Grand potential of free fermions on the pyrochlore lattice with two types of bond at T = 1/2

The infinite pyrochlore lattice has sites A, B, C and D in each cell (r₁,r₂,r₃). With a bare letter meaning cell 0, the bonds of type 1 are the translates of A–C, A–C(0,−1,0), A–D, A–D(0,0,−1), B–C, B–C(1,−1,0), B–D and B–D(1,0,−1); those of type 2 are the translates of A–B, A–B(−1,0,0), C–D and C–D(0,1,−1). Spinless fermions hop with the one-particle matrix h, whose elements are −1 on type 1 and −2 on type 2, with site energies 1 on A and −1 on B, C, D measured from the chemical potential. With Boltzmann's constant 1, bound W = −1/4 − T ln 2 − Ω, where Ω is the grand potential per site.

Bounds are rounded outwards (lower ones down, upper ones up), and the gaps between them come from the printed numbers.

Over h's eigenvalues ε, Ω = ⟨ε⟩/2 − T⟨ln 2cosh(ε/2T)⟩. So W is the mean of g(x) = (1/2) ln cosh(√x) over the spectrum of x = h². As a sum of T ln(1 + x/ν²) over Matsubara frequencies ν, g has derivatives of alternating sign. The largest absolute row sum of h is 9, so x ≤ 81.

Summing the squares in a row of hᵏ gives the diagonal of h²ᵏ.
At A, h²: 2×2² + 5×1² = 13; h⁴: 13² + 6×4² + 10×2² + 8×1² = 313; h⁶: 2×48² + 4×33² + 8×12² + 11² + 4×9² + 2×8² + 4×7² + 20×4² + 12×2² + 16×1² = 11269.
At B, h²: 2×2² + 5×1² = 13; h⁴: 13² + 4×6² + 2×4² + 10×2² + 8×1² = 393; h⁶: 2×48² + 45² + 4×39² + 4×16² + 6×12² + 4×11² + 4×9² + 2×8² + 18×4² + 12×2² + 16×1² = 15893.
At C and D, h²: 2×2² + 5×1² = 13; h⁴: 13² + 4×6² + 4×4² + 8×2² + 8×1² = 417; h⁶: 57² + 2×54² + 2×39² + 2×33² + 2×20² + 2×16² + 6×12² + 4×11² + 4×9² + 2×8² + 18×4² + 12×2² + 16×1² = 17765.

For k = 0, 1, …, the moments mₖ = ⟨xᵏ⟩ begin 1, 13, 385, 15673, 744241, 38657053, 2132440273, 122880192553. The means of (81 − x)xᵏ begin 68, 668, 15512, 525272, 21626468, 998781020.

A Gauss, Radau or Lobatto rule replaces the spectrum by a few weighted nodes with the same moments up to order K, fixing none, one or both ends of x's range as nodes. The others are the roots of a polynomial that is orthogonal under the weight which vanishes at those ends. The rule integrates a Hermite interpolant of g, whose remainder has one sign, so rules with a node at 0 give lower bounds and the others upper bounds.
K = 1: Lobatto gives (68/81) g(0) + (13/81) g(81), so W ≥ 0.666.
   Gauss gives g(13), so W ≤ 1.457.
K = 2: Radau gives (216/385) g(0) + (169/385) g(385/13), so W ≥ 1.042.
   Radau gives (578/605) g(167/17) + (27/605) g(81) ≈ 1.1670 + 0.1854, so W ≤ 1.353.
K = 3: Lobatto gives 0.48437 g(0) + 0.49787 g(3878/167) + 0.017760 g(81) ≈ 0 + 1.0271 + 0.0738, so W ≥ 1.100.
   Gauss, from the roots of 18x² − 889x + 4627, gives 0.81132 g(5.9125) + 0.18868 g(43.476) ≈ 0.708 + 0.557, so W ≤ 1.265.
K = 4: Radau, from the roots of 4627x² − 303419x + 3407488, gives 0.3652 g(0) + 0.529706 g(14.3865) + 0.10509 g(51.189) ≈ 0 + 0.8211 + 0.3395, so W ≥ 1.160.
   Radau, from the roots of 12679x² − 528260x + 2297074, gives 0.7564 g(4.932) + 0.23627 g(36.732) + 0.007287 g(81) ≈ 0.5822 + 0.6341 + 0.0303, so W ≤ 1.247.
K = 5: Lobatto, from the roots of x² − 57.124x + 540.17, gives 0.3219 g(0) + 0.5346 g(11.96) + 0.13998 g(45.164) + 0.003505 g(81) ≈ 0 + 0.7394 + 0.4218 + 0.0146, so W ≥ 1.175.
   Gauss, from the roots of 103703x³ − 8892973x² + 179720343x − 537906973, gives 0.65365 g(3.6111) + 0.28645 g(25.25) + 0.059900 g(56.90) ≈ 0.4018 + 0.6204 + 0.2052, so W ≤ 1.228.

Gaps are relative to the last row's midpoint, W ≈ 1.21, and some odd K are skipped.
K | W ≥ | W ≤ | gap/W
6 | 1.190 | 1.221 | 2.6%
7 | 1.194 | 1.214 | 1.7%
8 | 1.199 | 1.211 | 0.99%
10 | 1.2027 | 1.2074 | 0.39%
12 | 1.2040 | 1.2060 | 0.17%
14 | 1.20467 | 1.20547 | 0.066%
These rules and 14 exact moments took 0.6 s. The high-temperature series begins 13/4 − 385/24 + 15673/90 − 12652097/5040 ≈ −2349, with growing terms. Over a range of T, K = 8 gives:
T | W ≥ | W ≤
2 | 0.654964 | 0.654969
1 | 0.96210 | 0.96283
1/2 | 1.199 | 1.211
1/4 | 1.334 | 1.371
1/8 | 1.402 | 1.457

Now reverse the hopping's sign on the A–C(0,−1,0) bonds.
At A, h²: 2×2² + 5×1² = 13; h⁴: 13² + 5×4² + 9×2² + 8×1² = 293; h⁶: 48² + 42² + 2×33² + 27² + 15² + 12² + 4×10² + 9² + 2×8² + 3×5² + 17×4² + 2×3² + 12×2² + 19×1² = 8385.
At B, h²: 2×2² + 5×1² = 13; h⁴: 13² + 3×6² + 2×4² + 10×2² + 8×1² = 357; h⁶: 48² + 42² + 2×39² + 37² + 33² + 29² + 16² + 2×14² + 2×11² + 2×10² + 9² + 5×8² + 2×7² + 2×5² + 18×4² + 12×2² + 17×1² = 12401.
At C, h²: 2×2² + 5×1² = 13; h⁴: 13² + 2×6² + 5×4² + 9×2² + 8×1² = 365; h⁶: 54² + 48² + 41² + 39² + 2×33² + 3×16² + 15² + 14² + 11² + 3×10² + 2×8² + 3×7² + 5² + 17×4² + 12×2² + 19×1² = 12849.
At D, h²: 2×2² + 5×1² = 13; h⁴: 13² + 3×6² + 4×4² + 8×2² + 8×1² = 381; h⁶: 54² + 49² + 48² + 39² + 33² + 29² + 27² + 2×16² + 14² + 12² + 3×11² + 3×10² + 3×8² + 7² + 3×5² + 18×4² + 12×2² + 17×1² = 13985.
The moments become 1, 13, 349, 11905, 463865, 19705773, …, first differing at m₂. With the same K for both models, it takes K = 10 to prove that this lowers Ω, by W ≥ 1.2095 against the old bound, W ≤ 1.2074.